Relaxation of a shock in a biased exclusion process with up to 3 particles a site

A particle hops from a site with a to a neighbour with b at rate u(a)v(b) times 16/17 to the right and 1/17 to the left, where u(1…3) = 2, 3, 3 and v(0…2) = 3, 3, 2. Detailed balance makes minus the generator similar to a symmetric H = Σhᵢ on the infinite chain. Bound Δ, the infimum of its positive spectrum over finite changes to the empty chain, the full chain and the kink that is empty on the left and full on the right.

All bounds are rounded outwards (lower ones down, upper ones up). The percentage width comes from the printed bounds, as does the percentage after “at least”, which is rounded down.

By occupations, minus the generator has these nonzero blocks on one bond:
01 10 (and 1 more with this spectrum): [[6,−6], [−96,96]]/17, eigenvalues 0, 6
02 11 20 (and 1 more with this spectrum): [[9,−9,0], [−96,102,−6], [0,−144,144]]/17, characteristic polynomial x(289x² − 4335x + 15174), eigenvalues 0, 5.56, 9.44
03 12 21 30: [[9,−9,0,0], [−64,73,−9,0], [0,−144,148,−4], [0,0,−144,144]]/17, characteristic polynomial x(289x³ − 6358x² + 43465x − 89748), eigenvalues 0, 3.87, 7.67, 10.5
The largest eigenvalue of any block is at most 21/2. The slowest blocks on two bonds are
001 010 100 (and 1 more with this spectrum): [[6,−6,0], [−96,102,−6], [0,−96,96]]/17, eigenvalues 0, 78/17, 126/17
002 011 020 101 110 200 (and 1 more with this spectrum): [[9,−9,0,0,0,0], [−96,108,−6,−6,0,0], [0,−144,153,0,−9,0], [0,−96,0,102,−6,0], [0,0,−96,−96,198,−6], [0,0,0,0,−144,144]]/17, characteristic polynomial x(289x² − 6069x + 29484)(289x³ − 6069x² + 40608x − 85860), eigenvalues 0, 4.42, 7.08, 7.63, 9.51, …
3 particles (and 1 more with this spectrum): eigenvalues 0, 3.39, 6.40, 7.07, 8.07, …
4 particles (and 1 more with this spectrum): eigenvalues 0, 5.16, 6.02, 7.36, 8.20, …

Upper bounds. A lone particle or hole has the band w(1 − (8/17)cos k), with w = 6, so Δ ≤ 54/17. A kink's sector has exactly one zero mode, so by min–max the second level of any truncation is at least Δ. The configurations …0033…, …001233…, …0010233…, …002133…, …0013233… give [[9,−9,0,0,0], [−64,85,−6,−9,−6], [0,−96,117,0,0], [0,−144,0,166,0], [0,−96,0,0,117]]/17, whose lowest level is about 0.0230 and whose second is at most 3.67. A droplet, a few particles in the empty chain or holes in the full one, has no zero mode, so its first level counts. It is taken up to translation, at k = 0. Keeping more and more configurations, and leaving out sectors that repeat a last bound:
sector of | configurations kept | Δ ≤ | seconds, including any abandoned larger truncations
…0033… | 5, 22, 198 | 3.67, 2.931, 2.8352 | 0.4
…00133… | 7, 27, 232 | 5.11, 3.84, 3.37 | 0.4
…00200… | 3, 5, 9, 15, 31 | 6.26, 6.06, 6.02, 6.01, 6.01 | 0.03
…00300… | 6, 15, 45, 120, 496 | 7.66, 7.57, 7.57, 7.57, 7.57 | 0.8
…003100… | 10, 31, 122, 441 | 8.46, 8.07, 8.07, 8.07 | 0.7

Lower bounds. Let εₘ be the least nonzero level of m consecutive terms with open ends. Terms more than 1 apart commute, so their products are ≥ 0, and ‖h‖ ≤ 21/2. Squaring the block and adding its translates, as Knabe did, then gives Δ ≥ (mεₘ − 21/2)/(m − 1). Gosset and Mozgunov's weights j(m + 1 − j) on the terms give (35/32)(ε₅ − 3/2) at m = 5. More flexibly, a semidefinite program makes Σᵢⱼhᵢhⱼ/(m − |i − j|) − γΣhᵢ/m + Y⊗1 − 1⊗Y ≥ 0 on the block, where Y acts on the excited states of m − 1 terms, within each class of strings that they connect. Over all translates Y cancels and only distant products are missing, so H² ≥ γH and Δ ≥ γ.
m | largest matrix | εₘ ≥ | particles in it | Knabe | Gosset–Mozgunov | unknowns in Y | γ | seconds
2 | 12 | 3.392 | 3 | none | none | 14 | 2.797 | 0.06
3 | 44 | 3.058 | 6 | none | none | 258 | 2.8315 | 0.2
4 | 155 | 2.972 | 6 | 0.462 | 1.03 | 3918 | 2.8333 | 18
5 | 580 | 2.899 | 9 | 0.998 | 1.53 | – | not run | 1

What mattered at m = 3. Each version of that inequality is limited by a worst block state (uncertified), whose products at distance 0, 1, … add up to about the best γ, in units of its energy. With Y = 0 it has 15, 70, 15% of its energy on successive terms, whereas Y forces equal shares.
version | % of its energy in the leading parts of h, by particles n on the bond | products by distance | γ
Y = 0 | n = 3: 70, n = 1: 13, n = 5: 13, n = 2: 2, the rest: 2 | 4.498, −2.120, 0.009 | 2.38
no products beyond distance 1 | n = 3: 58, n = 1: 20, n = 5: 20, n = 2: 1, the rest: 1 | 4.771, −1.964 | 2.806
full | n = 3: 58, n = 1: 20, n = 5: 20, n = 2: 1, the rest: 1 | 4.772, −1.947, 0.007 | 2.8315

So 2.8333 ≤ Δ ≤ 2.8352, a width of 0.067% of the upper bound. The sector of …0033… therefore has a level at least 10% below the lone particle's and hole's bands.